A ladder of bounds on the lowest ¹Σg⁺, ³Σu⁺ and ¹Σu⁺ levels of He₄H₂⁸⁺ (line, R = 1.25 bohr)

Two electrons move in the continuum around fixed nuclei: He(1), H(1), He(2), He(3), H(2) and He(4) lie on a line in that order, with spacing R, where R = 1.25. In atomic units Ĥ = h₁ + h₂ + 1/r₁₂, with h = −∇²/2 − 2/r_He(1) − 1/r_H(1) − 2/r_He(2) − 2/r_He(3) − 1/r_H(2) − 2/r_He(4). Energies omit the nuclear repulsion, 4·2/1.25 + 4/1.25 + 2·2/2.5 + 2·4/2.5 + 1/3.75 + 2·4/3.75 + 2·2/5 + 4/6.25 = 18.24. The point group is D∞h, of whose rotations about the z axis only multiples of 45° are used to sort the states. In each of the sectors ¹Σg⁺ (totally symmetric), ³Σu⁺ (transforming like z) and ¹Σu⁺, the levels are E₀ ≤ E₁ ≤ …, with each multiplet counted once. Enclose E₀.

Bounds are rounded outwards (lower ones and ρ down, upper ones up). Percentage gaps come from the printed numbers.

The simplest bound unites the centres. With the hydrogen-like g_A = −∇²/2 − 10/r_A, h = (1/5)g_He(1) + (1/10)g_H(1) + (1/5)g_He(2) + (1/5)g_He(3) + (1/10)g_H(2) + (1/5)g_He(4), so dropping the repulsion and filling each g's shells gives at least −100 for singlets (1s²) and −62.5 for triplets (1s 2s). The states of h below −2.56 are counted by the eigenvalues above 1 of its Birman–Schwinger kernel. Expanding that in 1710 Sturmians, with a bound on the rest, shows that eigenvalue number 17 is at most 0.984, so there are only 16: 4×σg + 4×σu + 2×πu + πg + δg. Gaussian orbitals |i⟩ approximate those, and πu + σu + σg more allow for correlation. Bounds on their residuals prove h ≥ Σ eᵢ|i⟩⟨i| − 2.56(1 − P), where P projects on all 20. These are the main ones used below, with their radius about the centre of charge, their mean inverse distance from each kind of centre (which shows where they sit) and their e:

orbital | √⟨r²⟩ | ⟨1/r_He(1)⟩ | ⟨1/r_H(1)⟩ | ⟨1/r_He(2)⟩ | e
1σg | 0.921 | 0.33 | 0.59 | 1.51 | −6.443
1σu | 1.41 | 0.39 | 0.72 | 1.26 | −5.514
2σg | 2.75 | 0.90 | 0.70 | 0.45 | −4.893
2σu | 2.81 | 0.96 | 0.59 | 0.56 | −4.748
3σg | 2.4 | 0.70 | 0.73 | 0.62 | −3.851
3σu | 2.5 | 0.64 | 0.74 | 0.74 | −3.418

¹Σg⁺ has 5·6/2 (σg⊗σg) + 5·6/2 (σu⊗σu) + 3·4/2 (πu⊗πu) + 1·2/2 (πg⊗πg) + 1·2/2 (δg⊗δg) = 38 configurations. ³Σu⁺ has 5·5 (σg⊗σu) + 3·1 (πu⊗πg) = 28 configurations. ¹Σu⁺ has 5·5 (σg⊗σu) + 3·1 (πu⊗πg) = 28 configurations. Without repulsion a configuration has its bare energy, the sum of its e. A state with an electron outside P is only known to lie above −6.443 − 2.56 = −9.003, a ceiling on every bound from these orbitals. Bazley's projection restores part of the repulsion: by Cauchy–Schwarz, 1/r₁₂ is at least the operator that is (Q r₁₂ Q)⁻¹ on a set Q of configurations and 0 elsewhere, so that replacement lowers every level.

Alone in Q, a configuration is lifted by 1/⟨r₁₂⟩, which is less than its true ⟨1/r₁₂⟩, while the others stay at their bare energies. The lowest few are:

sector | configuration | bare | ⟨r₁₂⟩ | bare + 1/⟨r₁₂⟩ | ⟨1/r₁₂⟩
¹Σg⁺ | (1σg)² | −6.443 − 6.443 = −12.886 | 1.174 | −12.03 | 1.14
¹Σg⁺ | 1σg 2σg | −6.443 − 4.893 = −11.336 | 2.729 | −10.97 | 0.464
¹Σg⁺ | (1σu)² | −5.514 − 5.514 = −11.028 | 1.746 | −10.46 | 0.865
¹Σg⁺ | 1σg 3σg | −6.443 − 3.851 = −10.294 | 2.340 | −9.87 | 0.644
³Σu⁺ | 1σg 1σu | −6.443 − 5.514 = −11.957 | 1.830 | −11.41 | 0.639
³Σu⁺ | 1σg 2σu | −6.443 − 4.748 = −11.191 | 2.797 | −10.83 | 0.422
³Σu⁺ | 1σu 2σg | −5.514 − 4.893 = −10.407 | 3.130 | −10.09 | 0.400
³Σu⁺ | 1σg 3σu | −6.443 − 3.418 = −9.861 | 2.402 | −9.44 | 0.531
¹Σu⁺ | 1σg 1σu | −6.443 − 5.514 = −11.957 | 1.177 | −11.11 | 1.22
¹Σu⁺ | 1σg 2σu | −6.443 − 4.748 = −11.191 | 2.757 | −10.83 | 0.524
¹Σu⁺ | 1σu 2σg | −5.514 − 4.893 = −10.407 | 2.503 | −10.01 | 0.563
¹Σu⁺ | 1σg 3σu | −6.443 − 3.418 = −9.861 | 2.372 | −9.44 | 0.662

With Q made of all configurations of the lowest orbitals (35 s in all), each sector's first two levels are bounded as follows:

orbitals | size of Q in ¹Σg⁺ | E₀ ≥ | E₁ ≥ | size of Q in ³Σu⁺ | E₀ ≥ | E₁ ≥ | size of Q in ¹Σu⁺ | E₀ ≥ | E₁ ≥
1 | 1 | −12.035 | −11.336 | 0 | −11.957 | −11.191 | 0 | −11.957 | −11.191
2 | 2 | −12.006 | −11.336 | 1 | −11.411 | −11.191 | 1 | −11.191 | −11.108
3 | 4 | −11.998 | −10.958 | 2 | −11.400 | −11.191 | 2 | −11.191 | −11.104
4 | 6 | −11.990 | −10.945 | 4 | −11.393 | −10.807 | 4 | −11.120 | −10.690
7 | 10 | −11.969 | −10.927 | 6 | −11.381 | −10.801 | 6 | −11.119 | −10.686
11 | 18 | −11.955 | −10.923 | 13 | −11.376 | −10.785 | 13 | −11.104 | −10.632
16 | 25 | −11.953 | −10.922 | 18 | −11.376 | −10.784 | 18 | −11.102 | −10.632
18 | 28 | −11.944 | −10.921 | 19 | −11.376 | −10.784 | 19 | −11.101 | −10.631
20 | 38 | −11.942 | −10.921 | 28 | −11.375 | −10.783 | 28 | −11.100 | −10.629

For a normalized ψ of K symmetrized correlated Gaussians, λ = ⟨Ĥ⟩ is an upper bound and r = (Ĥ − λ)ψ is the residual. If λ < ρ ≤ E₁, then (Ĥ − E₀)(Ĥ − ρ) ≥ 0, which gives Temple's E₀ ≥ λ − ‖r‖²/(ρ − λ). Even with half its kinetic energy, h is certified to stay above −10.7. So with T the electrons' kinetic energy and any s > 0, Ĥ + c ≥ (T + s)/2 for c = 21.4 + s/2. Dividing the product by Ĥ + c discounts the residual's short wavelengths, and gives the weighted bound E₀ ≥ λ − μ(ρ + c)/(ρ − λ) for a certified μ ≥ 2⟨r|(T + s)⁻¹|r⟩. Both norms are rounded up far enough to cover the rounding of λ.

¹Σg⁺ has ρ = −10.921, s = 5 and c = 23.9:

K | λ | ‖r‖² | μ | Temple's bound | weighted bound | seconds
4 | −11.788 | 6.66 | 0.114 | −19.47 | −13.495 | 0.2
8 | −11.832 | 5.25 | 0.0527 | −17.60 | −12.583 | 0.6
16 | −11.857 | 3.12 | 0.0170 | −15.20 | −12.093 | 1.3
32 | −11.8654 | 1.70 | 0.00388 | −13.67 | −11.9188 | 3.1
64 | −11.86695 | 0.733 | 0.000691 | −12.642 | −11.87644 | 8.7
128 | −11.867207 | 0.303 | 7.07×10⁻⁵ | −12.188 | −11.868177 | 33
256 | −11.8672324 | 0.122 | 6.27×10⁻⁶ | −11.997 | −11.8673185 | 120

In the last row ρ − λ = 0.9462324, so the weighted bound subtracts 6.27×10⁻⁶·12.979/0.9462324 ≤ 0.0000861.

³Σu⁺ has ρ = −10.783, s = 5 and c = 23.9:

K | λ | ‖r‖² | μ | Temple's bound | weighted bound | seconds
4 | −11.217 | 6.52 | 0.120 | −26.3 | −14.844 | 0.3
8 | −11.299 | 5.45 | 0.0753 | −21.9 | −13.214 | 0.7
16 | −11.334 | 4.11 | 0.0309 | −18.80 | −12.070 | 1.6
32 | −11.348 | 2.03 | 0.00796 | −14.95 | −11.533 | 3.3
64 | −11.3515 | 1.16 | 0.00130 | −13.40 | −11.3815 | 9.8
128 | −11.35198 | 0.435 | 0.000145 | −12.117 | −11.35533 | 32
256 | −11.352035 | 0.161 | 1.32×10⁻⁵ | −11.635 | −11.352340 | 120

In the last row ρ − λ = 0.569035, so the weighted bound subtracts 1.32×10⁻⁵·13.117/0.569035 ≤ 0.000305.

¹Σu⁺ has ρ = −10.629, s = 5 and c = 23.9:

K | λ | ‖r‖² | μ | Temple's bound | weighted bound | seconds
4 | −10.763 | 8.01 | 0.340 | −70.6 | −44.436 | 0.3
8 | −10.930 | 7.10 | 0.191 | −34.6 | −19.352 | 0.6
16 | −11.017 | 4.99 | 0.0672 | −23.9 | −13.316 | 1.4
32 | −11.045 | 3.18 | 0.0163 | −18.69 | −11.565 | 3.2
64 | −11.0516 | 1.46 | 0.00265 | −14.51 | −11.1349 | 9.5
128 | −11.05271 | 0.606 | 0.000297 | −12.49 | −11.06202 | 31
256 | −11.052820 | 0.241 | 2.71×10⁻⁵ | −11.622 | −11.053669 | 120

In the last row ρ − λ = 0.423820, so the weighted bound subtracts 2.71×10⁻⁵·13.271/0.423820 ≤ 0.000849.

Here are the lower bounds together. In brackets is each one's gap to the best upper bound, relative to the ionization energy (the ion's ground energy, from a separate trial function, less this level's upper bound: −6.441 + 11.867 = 5.426 for ¹Σg⁺, −6.441 + 11.352 = 4.911 for ³Σu⁺, −6.441 + 11.052 = 4.611 for ¹Σu⁺).

method | ¹Σg⁺ | ³Σu⁺ | ¹Σu⁺
united centres | −100 (1624%) | −62.5 (1041%) | −100 (1929%)
bare | −12.886 (19%) | −11.957 (12%) | −11.957 (20%)
Bazley, one configuration | −12.035 (3.1%) | −11.411 (1.2%) | −11.191 (3.0%)
Bazley, 20 orbitals | −11.942 (1.4%) | −11.375 (0.47%) | −11.100 (1.0%)
Temple | −11.997 (2.4%) | −11.635 (5.8%) | −11.622 (12%)
weighted | −11.8673185 (0.0016%) | −11.352340 (0.0062%) | −11.053669 (0.018%)
E₀ ∈ | [−11.8673185, −11.8672324] | [−11.352340, −11.352035] | [−11.053669, −11.052820]

³Σu⁺ − ¹Σg⁺ is in [0.5148924, 0.5152835], and the first row whose bound on ³Σu⁺ proves that order is "Bazley, one configuration". ¹Σu⁺ − ¹Σg⁺ is in [0.8135634, 0.8144985], and the first row whose bound on ¹Σu⁺ proves that order is "Bazley, one configuration". Adding 18.24 for the centres puts ¹Σg⁺ above 6.372, at least 10.372 above separated ground-state He⁺ + He⁺ + He²⁺ + He²⁺ + H⁺ + H⁺ (−2 − 2 = −4). Adding 18.24 for the centres puts ³Σu⁺ above 6.887, at least 10.887 above separated ground-state He⁺ + He⁺ + He²⁺ + He²⁺ + H⁺ + H⁺. The lowest triplet is ³Σu⁺, as the same methods give ³Σg⁺ ≥ −10.949, ³Πu ≥ −9.668, ³Πg ≥ −9.246 and at least −9.003 in every other sector. The last trial functions have these means, which are not bounds (Σ runs over the electrons, and equivalent centres are averaged):

state | kinetic energy | r₁₂ | 1/r₁₂ | Σ1/r_He(1) | Σ1/r_H(1) | Σ1/r_He(2)
¹Σg⁺ | 3.811 | 1.45 | 0.897 | 0.683 | 1.220 | 2.851
³Σu⁺ | 4.194 | 2.10 | 0.560 | 0.799 | 1.350 | 2.553
¹Σu⁺ | 3.758 | 2.39 | 0.574 | 1.083 | 1.310 | 2.108